A moment hierarchy for spins 1 on a deltoidal icositetrahedron

All 26 sites have spin s = 1. H = Σ J Sᵢ·Sⱼ over 48 bonds:
J = 1 on the path 1–2–…–19, the path 20–21–…–26, 1–18, 1–25, 2–17, 2–20, 3–8, 4–7, 4–17, 5–16, 6–11, 6–15, 7–10, 8–20, 9–21, 10–22, 12–15, 12–22, 13–23, 14–19, 14–26, 16–19, 18–26, 20–25, 21–24, 23–26
It has 2.5×10¹² states and 48 site symmetries. Enclose its ground-state energy E₀.

Bounds are rounded outwards (lower ones down, upper ones up). Gaps and percentages come from the printed bounds.

Luttinger–Tisza. As a matrix, J + diag(μ) ⪰ 0 for μ = 3 on {1,3,5,9,11,13,19,24} and 4 on {2,4,6,7,8,10,12,14…18,20,21,22,23,25,26}. Then H + ½Σ μSᵢ² is a sum of squares, and E₀ ≥ −½Σ μ s(s+1) = −½(8×3×2 + 18×4×2) ≥ −96.000. With s² instead, unentangled states have ⟨H⟩ ≥ −48.000.

Or split H into solvable pieces and their symmetry images, and add up the minima. S(A) sums the spins on the sites A:
  S₂·S(1,3,17,20) ≥ −1×(4 + 1) = −5 [12 images]
So E₀ ≥ −12×5 = −60. Luttinger–Tisza's optimum would make S₂·S(1,3,17,20) ≈ −8.0, below its minimum.

Matrix-product states of spin 2 keeping 10, 30, 100 and 300 multiplets (79 s) certify E₀ ≤ −55.200, −56.543, −56.967 and −57.043. From below, minimize ⟨H⟩ over moments that obey ⟨O†O⟩ ≥ 0 for O in a growing span of operators, and two commutator conditions that any ground state meets. Quadratics are Sᵢ·Sⱼ, Sᵢ×Sⱼ and the symmetric traceless tensors SᵢᵃSⱼᵇ (also with i = j). Gaps are relative to the best trial energy, −57.043:
  the identity and the 26 spins, which is Luttinger–Tisza with the best μ (17 moments, <0.1 s): E₀ ≥ −96.000, gap 68%
  + quadratics on the 48 bonds (156 moments, 0.1 s): E₀ ≥ −58.894, gap 3.2%
  + quadratics on 132 pairs within distance 2 (640 moments, 0.6 s): E₀ ≥ −57.806, gap 1.3%
  + quadratics on all 325 pairs (1333 moments, 6 s): E₀ ≥ −57.401, gap 0.63%
  + ⟨[H, Sᵢ·Sⱼ×Sₖ]⟩ = 0 (1333 moments, 7 s): no gain at this precision
  + ⟨[O†, [H, O]]⟩ ≥ 0 (1333 moments, 16 s): E₀ ≥ −57.378, gap 0.59%
  + Sᵢ(Sⱼ·Sₖ) and Sᵢ·Sⱼ×Sₖ on connected sites (4394 moments, 56 s): E₀ ≥ −57.131, gap 0.15%
So −2.1974 ≤ E₀/26 ≤ −2.1939. Entanglement gains at least −48 + 57.043 = 9.043, and the enclosure's width, 0.088, is 0.97% of that.

The quadratics gain 38.599 in reaching −57.401. That bound falls to −60.329 (8% of the gain lost) without Sᵢ·Sⱼ, falls to −70.529 (34% of the gain lost) without Sᵢ×Sⱼ and barely changes without the tensors.

Uncertified mean ⟨Sᵢ·Sⱼ⟩ in the last relaxation (trial state in brackets), for 216 of the 325 pairs:
  distance 1: −1.220 (−1.218) on 24 pairs like 1–2, −1.161 (−1.159) on 24 pairs like 2–17
  distance 2: 0.880 (0.881) on 12 pairs like 1–3, 0.925 (0.925) on 24 pairs like 1–17, 0.897 (0.898) on 24 pairs like 2–4, 0.829 (0.831) on 12 pairs like 2–16, 0.862 (0.864) on 12 pairs like 7–15
  distance 3: −0.836 (−0.840) on 48 pairs like 1–4
  distance 4: 0.806 (0.811) on 12 pairs like 1–5
  distance 5: −0.773 (−0.782) on 24 pairs like 1–6
The pieces' gap of 5.2% arises as the trial state's unrounded correlations give S₂·S(1,3,17,20) ≈ −4.75 against −5.

With ⟨H⟩ at most the trial energy, quadratics and commutators certify that in any ground state ⟨Sᵢ·Sⱼ⟩, averaged over the 24 pairs like 2–17, is in [−1.181, −1.135], below the unentangled limit −1. Likewise 4.9 ≤ S(S+1) ≤ 8.6, so the total spin is 2. As no loop is frustrated, Lieb–Mattis agrees.